Temple's bound for H₈⁷⁺ as a piece of the face-centred cubic lattice

Nuclei 1–8, each of charge 1, are fixed at (0,0,2), (0,1,1), (0,2,0), (0,2,2), (1,1,0), (1,1,2), (2,1,1) and (2,2,2), in units of 2/√2. An electron in ℝ³, at distances r₁, …, r₈ from them, has H = −½Δ − 1/r₁ − … − 1/r₈ in atomic units. We enclose its ground energy E from a trial function's mean ⟨H⟩ and variance σ².

Bounds are rounded outwards (lower ones down, upper ones up), and gaps come from the printed numbers. Each basis's ⟨H⟩ and Eckart's numerator are rounded up, and ρ and Eckart's denominator down.

The point group Cs makes the sites within {2,6}, {3,8} and {5,7} equivalent. The distances, which the sums use unrounded, are
site | to 1 | to 2 | to 3 | to 4 | to 5 | to 6 | to 7 | to 8 | others' charge/distance, summed | ⟨H⟩ in its 1s orbital
1 | 0 | 2 | 4 | 2.83 | 3.46 | 2 | 3.46 | 4 | 2.43 | −2.87
2 | 2 | 0 | 2 | 2 | 2 | 2 | 2.83 | 3.46 | 3.14 | −3.50
3 | 4 | 2 | 0 | 2.83 | 2 | 3.46 | 3.46 | 4 | 2.43 | −2.87
4 | 2.83 | 2 | 2.83 | 0 | 3.46 | 2 | 3.46 | 2.83 | 2.64 | −3.07
5 | 3.46 | 2 | 2 | 3.46 | 0 | 2.83 | 2 | 3.46 | 2.72 | −3.13

The ground state has no node, so the group leaves it unchanged, and all trial functions below are invariant too. If ρ is at most the next level of that symmetry, then ⟨(H−E)(H−ρ)⟩ ≥ 0, so E ≥ ⟨H⟩ − σ²/(ρ − ⟨H⟩) once ⟨H⟩ < ρ. Birman–Schwinger with N Sturmian shells on each of the 8 sites and a bounded tail certifies these floors under the first three such levels:
N | lowest | second | third | time
2 | −5.65 | −5.59 | −5.56 | 20 ms
4 | −3.98 | −3.46 | −3.26 | 40 ms
6 | −3.90 | −3.28 | −3.05 | 0.2 s
8 | −3.89 | −3.26 | −3.02 | 2.3 s
9 | −3.885 | −3.248 | −3.016 | 2.1 s
So take ρ = −3.25.

As a first trial function u, add up
−2e^(−0.15r₁²) + 3e^(−1.2r₁²);
3e^(−0.15rᵢ²) + 10e^(−1.2rᵢ²) for i = 2,6;
−e^(−0.15rᵢ²) + 2e^(−1.2rᵢ²) for i = 3,8;
4e^(−1.2r₄²);
3e^(−1.2rᵢ²) for i = 5,7.
With T = −½Δ and V = T − H, normalized u has ⟨T⟩ = 0.640, ⟨V⟩ = 4.350, ‖Tu‖² = 1.374, 2⟨Tu,Vu⟩ = 7.109 and ⟨V²⟩ = 20.363. So ⟨H⟩ is in [−3.710, −3.709] and σ² = ‖Hu‖² − ⟨H⟩² ≈ 1.374 − 7.109 + 20.363 − 13.763, from unrounded integrals, is at most 0.865, which gives E ≥ −3.710 − 0.865/0.459 ≥ −5.60.

Now give each site Gaussians with exponents 0.03×2.5ʲ, j = 0–31 for s, 1–10 for p, 1–6 for d and 2–4 for f, and keep their combinations of that symmetry; the interval integrals take 24 s. Temple uses the Ritz vector, and Lehmann's bound is Temple's maximized over the basis, which grows in j or in angular momentum, whichever gives the smaller σ². The split is the percentage of σ² within 0.1 of a site, from 0.1 to 1, and beyond 1 (uncertified).
basis | size | ⟨H⟩ | σ² ≤ | split | Temple | Lehmann | its gap/(−E)
s, j≤3 | 20 | −3.763 | 0.629 | 30/50/20 | −4.99 | −4.93 | 30%
s, j≤6 | 35 | −3.811 | 0.408 | 58/22/20 | −4.54 | −4.47 | 17%
s, j≤10 | 55 | −3.812 | 0.192 | 28/28/44 | −4.16 | −4.12 | 7.9%
sp, j≤10 | 185 | −3.8781 | 0.0531 | 89/4/7 | −3.963 | −3.959 | 2.1%
sp, j≤15 | 210 | −3.8781 | 0.0108 | 48/18/34 | −3.896 | −3.894 | 0.41%
spd, j≤15 | 336 | −3.87941 | 0.00533 | 94/3/3 | −3.8879 | −3.8875 | 0.21%
spd, j≤20 | 361 | −3.87941 | 0.000835 | 63/20/17 | −3.8808 | −3.8806 | 0.031%
spd, j≤25 | 386 | −3.879414 | 0.000398 | 22/43/35 | −3.88005 | −3.87986 | 0.011%
spdf, j≤25 | 473 | −3.879435 | 9.93×10⁻⁵ | 57/23/20 | −3.87960 | −3.87957 | 0.0035%
spdf, j≤31 | 503 | −3.8794353 | 5.12×10⁻⁵ | 17/44/39 | −3.879517 | −3.879496 | 0.0016%
In the last row Temple's bound is 5.12×10⁻⁵/0.629 ≈ 8.1×10⁻⁵ under ⟨H⟩, and beats the Sturmian floor −3.885.

Raising the top exponent from 27940 to 2.7×10⁶ divides σ² by 6.4 and lifts Temple's bound by 0.0071, while the unrounded ⟨H⟩ moves by 7×10⁻⁹. A missing cusp costs variance in proportion to (charge × ψ)² at the site. The best ψ has |ψ| = 0.12 at {1}, |ψ| = 0.41 at {2,6}, |ψ| = 0.094 at {3,8}, |ψ| = 0.18 at {4} and |ψ| = 0.17 at {5,7}, which, counting every site, predicts shares of 3%, 73%, 4%, 7% and 13%; within 0.1 of the sites, the row spd, j≤15 has 3%, 73%, 4%, 7% and 13%.

Leaving out some of the 503 functions moves the two unrounded bounds as follows:
left out | ⟨H⟩ rises by | Lehmann falls by
j>10 | 6.2×10⁻⁶ | 0.072
exponents up to 0.075 | 1.3×10⁻⁷ | 2.1×10⁻⁶
p | 0.0018 | 0.020
d | 0.00065 | 0.0035
f | 2.1×10⁻⁵ | 0.00028
those on {1} | 0.0010 | 0.0032
those on {2,6} | 0.028 | 0.095
those on {3,8} | 0.0014 | 0.0058
those on {4} | 0.0021 | 0.0046
those on {5,7} | 0.0049 | 0.0038

The second level's floor from N = 2, −5.59, is under E itself and can't serve as ρ. With ρ = −3.46 from N = 4, Temple's last gap would be 0.00012 in place of 8.1×10⁻⁵. Ignoring symmetry, ρ couldn't exceed the first excited level, about −3.313 (uncertified), which would widen the gap at least 1.1-fold. Lehmann's method with two levels under ρ = −3.02 gives E ≥ −3.879480. Its floor for the second level of this symmetry, with the second Ritz value, puts that level in [−3.23938, −3.23919], which is [0.64005, 0.64029] above E. By Eckart's inequality, at most (⟨H⟩ − E)/(ρ − E) ≤ 4.5×10⁻⁵/0.629 ≤ 7.2×10⁻⁵ of the last Ritz vector's squared norm lies outside the true state. Altogether −3.87948 ≤ E ≤ −3.8794353.